Effective mass along ∇y from the ground state's density, in a base-centred orthorhombic lattice with space group Cmme

In the infinite continuum, H = −∇² + (∇²√ρ)/√ρ has ground state √ρ, where

ρ = 1 − 0.7 C₁ + 0.3 C₂
C₁ = cos x sin y sin z
C₂ = cos 2x cos z

The coordinates are the phases of the reciprocal basis vectors, in which ∇² = ∂x² + 1.5∂y² + 2∂z². For small k along ∇y the lowest band is φ|k|². Bound φ = m/m*, which is also a mean-field condensate's superfluid fraction at this density.

Bounds are rounded outwards (lower ones down, upper ones up). Percentages come from the printed numbers.

For periodic u, the state √ρ exp(iκ(y + u)) has energy κ²J, where J = ⟨ρ|∇(y + u)|²⟩ is a mean over the cell. The best u is exact to order κ², so φ = min J/1.5. Subdividing the cell proves 0.23 ≤ ρ ≤ 1.77, so φ ≥ 0.23. By Cauchy–Schwarz, any conserved current also gives a lower bound. A uniform one gives φ ≥ 1/⟨1/ρ⟩ ≥ 0.89, and straight streamlines (Leggett) the mean of each line's harmonic mean, φ ≥ 0.93. At fixed y, ρ averages to 1, so no u(y) improves on φ ≤ 1.

Any u has a residual r = ∇·ρ∇(y + u), and correcting it would lower J by exactly ⟨r (−∇·ρ∇)⁻¹ r⟩. Replacing ρ there by its extremes puts the minimum between J − R/0.23 and J − R/1.77, where R = ⟨r (−∇²)⁻¹ r⟩. These seven waves are needed, with −∇²f = tf:

wave | t | mean square
f₁ = cos x cos y sin z | 4.5 | 1/8
f₂ = sin 2y | 6 | 1/2
f₃ = cos 2x sin 2y | 10 | 1/4
f₄ = cos x cos y sin 2z | 10.5 | 1/8
f₅ = sin 2y cos 2z | 14 | 1/4
f₆ = cos 2x sin 2y cos 2z | 18 | 1/8
f₇ = cos 3x cos y sin 2z | 18.5 | 1/8

∇y·∇C₁ = 1.5 f₁ and ∇y·∇C₂ = 0. So u = 0 has r = −1.05 f₁ and R = 1.05²×(1/8)/4.5 ≈ 0.03063, giving 0.911 ≤ φ ≤ 0.989, which gains nothing from below. Next vary u in f₁.

−∇·(C₁∇f₁) = (3/8) f₂ + (5/8) f₃ − (7/8) f₅ − (9/8) f₆
−∇·(C₂∇f₁) = (9/8) f₄ + (17/8) f₇

With coefficient c₁, J = 1.5 + 0.2625 c₁ + 0.5625 c₁². Near its minimum, u = −0.23 f₁ has J ≈ 1.46938 and
r = −0.015 f₁ − 0.060375 f₂ − 0.100625 f₃ + 0.077625 f₄ + 0.140875 f₅ + 0.181125 f₆ + 0.146625 f₇.
Then R ≈ 0.00136 (its largest parts being 26% from f₅, 22% from f₂ and 19% from f₃), so 0.9756 ≤ φ ≤ 0.9791. The best u has the symmetry of ∇y·∇ρ, and all such waves up to a cutoff give:

symmetrized waves in u | J/1.5 ≤ | φ ≥ | φ ≤ | width/(1 − φ) | time
1 with t ≤ 4.5 | 0.9796 | 0.9755 | 0.9791 | 17% | 1 ms
3 with t ≤ 8 | 0.9794 | 0.9761 | 0.9790 | 13% | 1 ms
7 with t ≤ 12.5 | 0.9792 | 0.9767 | 0.9789 | 10% | 1 ms
17 with t ≤ 24 | 0.97854 | 0.97836 | 0.97852 | 0.74% | 1 ms
41 with t ≤ 42 | 0.978490 | 0.978471 | 0.978488 | 0.079% | 1 ms
92 with t ≤ 72 | 0.9784847 | 0.9784832 | 0.9784845 | 0.0060% | 3 ms
207 with t ≤ 124.5 | 0.97848420 | 0.97848416 | 0.97848420 | 0.00019% | 22 ms

So 1.02198890 ≤ m*/m ≤ 1.02198896. Second order in ρ − 1 gives 1 − 0.03063/1.5, which is provably too high, by about 5.1% of 1 − φ. Along ∇x, φ lies in [0.9700, 0.9701], so that direction is heavier. Along ∇z, φ lies in [0.9631, 0.9632], so that direction is heavier.

Changing the modulation gives:

ρ | second order | certified φ
1 − 0.35 C₁ + 0.15 C₂ | 0.9949 | [0.9948, 0.9949]
1 + 0.3 C₂ | 1 | 1
1 − 0.7 C₁ | 0.9796 | [0.9786, 0.9787]